Can HeH₁₂¹³⁺ as a centred truncated tetrahedron hold together at any size?

Nucleus 1 (charge 2) is at the origin; nuclei 2–13 (charge 1) are a from the origin along the permutations of (3,1,1) with an even number of signs changed. They are held fixed. An electron in ℝ³, at distances r₁, …, r₁₃ from them, has H = −½Δ − 2/r₁ − 1/r₂ − … − 1/r₁₃ in atomic units. Does its ground energy E(a), plus the nuclear repulsion, ever fall below He⁺'s −2? If the charges are multiplied by t, below which t* does some size fall under the scaled atom's −2t²?

Bounds are rounded outwards (lower ones down, upper ones up), with coefficients of −1/a² rounded up and sizes after "up to" rounded down. The gap comes from the printed bounds.

The point group Td makes the sites within {2–13} equivalent. The repulsion is u/a with u = 18/0.853 + 24/1 + 24/1.48 + 12/1.71 + 12/1.91, which with exact distances is between 74.6 and 74.7. So HeH₁₂¹³⁺ can be bound only where B = a(−2 − E) exceeds u.

Large a. For any vector field F, ‖∇ψ + Fψ‖² ≥ 0 shows that E is above the least value of W = potential + ½div F − ½F². Take F radial, of size Z(1 − r²/(0.42a)²), within 0.42a of each nucleus Z, and zero elsewhere. There the other charges Z′, at distances xa, attract by at most Φ/a + Gr/a², with Φ = Σ Z′/x and G = Σ Z′/(x(x − 0.42)). So W ≥ −Z²/2 − Φ/a − Gr/a² + (Z²r²/2 − 2Zr)/(0.42a)². Minimizing over r leaves −Z²/2 − Φ/a − (2 + 0.1764G/Z)²/(0.3528a²). Outside, W is harmonic, and it jumps up on leaving a sphere, so it is no lower. With exact distances and Φ and G rounded up, E is above the least of these:
site 1: Φ = 12/1 ≈ 12 and G = 12/(1×0.58) ≈ 20.69, giving −2 − 12/a − 41.5/a²;
site 2: Φ = 3/0.853 + 2/1 + 4/1.48 + 2/1.71 + 2/1.91 ≈ 10.45 and G = 3/(0.853×0.433) + 2/(1×0.58) + 4/(1.48×1.06) + 2/(1.71×1.29) + 2/(1.91×1.49) ≈ 15.76, giving −0.5 − 10.45/a − 64.8/a².

Small a. E rises with a (Lieb–Simon) from the united atom's −98, so B ≤ u up to a = 74.6/96 ≥ 0.77. Birman–Schwinger floors carry that on. They keep one shell of Sturmians a site, and overstate the attraction by giving all later shells the next one's strength, 1/2:
E(0.77) ≥ −32.1 covers a ≤ 74.6/30.1, so up to 2.4.
From 2.4 on, the large-a formula gives B ≤ 33.9 ≤ 74.6. So no size of this HeH₁₂¹³⁺ is bound. It takes one step with one shell (8 ms) and one step with 2 shells (10 ms).

Charges times t, at size a/t, have t² times the energy and t³ times the repulsion, so t* = sup B/u. (Below it the cluster beats one atom and bare nuclei, though it may still break up in other ways.) The floors below use 17 shells. Between rows E rises, and a²E lies above its chord, being a minimum of functions linear in a. That gives a ceiling on B throughout the stretch from the row before. The last column, from Gaussians, is uncertified.
a | E ≥ | B ≤ | B ≤, throughout | B ≈
0.3 | −33.80 | 9.6 | 10.2 | 9.5
0.6 | −20.50 | 11.1 | 11.1 | 11.1
0.9 | −14.95 | 11.7 | 11.7 | 11.6
1.2 | −11.90 | 11.9 | 11.9 | 11.9
1.5 | −9.978 | 12.0 | 12.0 | 12.0
1.8 | −8.669 | 12.1 | 12.1 | 12.0
2.4 | −7.016 | 12.1 | 12.2 | 12.0
3 | −6.026 | 12.1 | 12.2 | 12.0
3.6 | −5.374 | 12.2 | 12.2 | 12.0
4.8 | −4.582 | 12.4 | 12.5 | 12.0
6 | −4.140 | 12.9 | 12.9 | 12.0
7.2 | −3.877 | 13.6 | 13.6 | 12.0
9 | −3.669 | 15.1 | 15.1 | 12.0
12 | −3.289 (large-a formula) | 15.5 | 15.8 | 12.0
Beyond 12, the large-a formula gives B ≤ 15.5. As a → ∞, He⁺'s 1s orbital takes B to its Φ, at least 11.9. The ceiling 15.8 comes from 9 ≤ a ≤ 12. So 11.9/74.7 ≤ t* ≤ 15.8/74.6, or t* is in [0.159, 0.212], a gap of 33% of the lower end.